The Neumann gap of a polyomino of 16 squares

· · · A · ·
· B · C D ·
E F · G H ·
I J K L M N
· O P · · ·

With ∂ψ/∂n = 0 on the boundary of these 16 unit squares, the continuum −∇² has λ₁ = 0. Bound λ₂. How good are the upper bounds from its area and moments?

Bounds are rounded outwards (lower ones down, upper ones up). Widths and ratios come from the printed bounds.

Let m be the mean of ψ on a square. Over adjacent pairs, Σ(m − m′)² ≤ ∫|∇ψ|², and the variance within the squares is at most ∫|∇ψ|²/π². Adding the variances between and within them gives 1/λ₂ ≤ 1/a + 1/π², where a is the gap of the squares' graph Laplacian.

Dropping DH, EI, HM and OP leaves a tree. Join every pair of squares by its path. By Cauchy–Schwarz, 16/a is at most the largest total length of the paths through one link.

link | smaller side | sizes | each side's summed distances to it | total length
KL | BEFIJKOP | 8, 8 | 14, 14 | 8×8 + 8×14 + 8×14 = 288
JK | BEFIJO | 6, 10 | 7, 23 | 6×10 + 10×7 + 6×23 = 268
GL | ACDGH | 5, 11 | 6, 25 | 5×11 + 11×6 + 5×25 = 246
CG | ACD | 3, 13 | 2, 37 | 3×13 + 13×2 + 3×37 = 176
FJ | BEF | 3, 13 | 2, 35 | 3×13 + 13×2 + 3×35 = 170
LM | MN | 2, 14 | 1, 33 | 2×14 + 14×1 + 2×33 = 108
AC | A | 1, 15 | 0, 51 | 15 + 51 = 66
CD | D | 1, 15 | 0, 51 | 15 + 51 = 66
BF | B | 1, 15 | 0, 49 | 15 + 49 = 64
EF | E | 1, 15 | 0, 49 | 15 + 49 = 64
MN | N | 1, 15 | 0, 47 | 15 + 47 = 62
GH | H | 1, 15 | 0, 41 | 15 + 41 = 56
IJ | I | 1, 15 | 0, 39 | 15 + 39 = 54
JO | O | 1, 15 | 0, 39 | 15 + 39 = 54
KP | P | 1, 15 | 0, 35 | 15 + 35 = 50

So a ≥ 1/18 and λ₂ ≥ 0.0552. The full Laplacian has the diagonal (1, 1, 3, 2, 2, 3, 3, 3, 2, 4, 3, 3, 3, 1, 2, 2). With 0.108 taken off it, the pivots are 0.892, 0.892, 1.77, 1.33, 1.89, 1.24, 2.09, 1.17, 1.14, 1.30, 2.12, 1.54, 0.402, −1.60, 0.954, 0.040. Only N's is negative, so a > 0.108 and λ₂ ≥ 0.106. From above, try a bilinear ψ with these corner values:

  ·   ·   · −21 −21   ·   ·
  ·  22  22 −20 −19 −18   ·
 20  20  21 −16 −16 −17   ·
 19  18  13  −5 −12 −15 −16
 19  15  10   3 −10 −15 −16
  ·  12  10   9   ·   ·   ·

Summed from A to P, ∫|∇ψ|² = (16 + 16 + 76 + 28 + 16 + 210 + 460 + 82 + 60 + 204 + 1096 + 786 + 106 + 6 + 96 + 186)/6 = 574, ∫ψ² = (14770 + 16264 + 11380 + 11038 + 13348 + 11760 + 5620 + 8140 + 11370 + 7158 + 1510 + 1680 + 6136 + 8652 + 5016 + 2388)/36 = 22705/6 and ∫ψ = −2. Without its mean, ψ gives λ₂ ≤ 0.152. On triangles of diameter h, Crouzeix–Raviart elements with Liu's correction, and conforming linear ones, give these lower and upper bounds:

h | edges | lower | upper | width/upper | time
1 | 109 | 0.118 | 0.157 | 25% | 10 ms
1/2 | 410 | 0.129 | 0.145 | 11% | 20 ms
1/4 | 1588 | 0.1334 | 0.1394 | 4.3% | 40 ms
1/8 | 6248 | 0.1351 | 0.1376 | 1.8% | 0.3 s (also bounding λ₃ to λ₆)

From the picture's lower left corner, the centroid is (45/16, 35/16), the variances of x and y are 1765/768 and 997/768, and their covariance is 73/256. So 4x + y, less its mean, gives λ₂ ≤ 0.422, which is 3.1 times the table's 0.1376. The disc of equal area (Szegő–Weinberger) gives 1.8412²π/16 ≤ 0.666, or 4.8 times.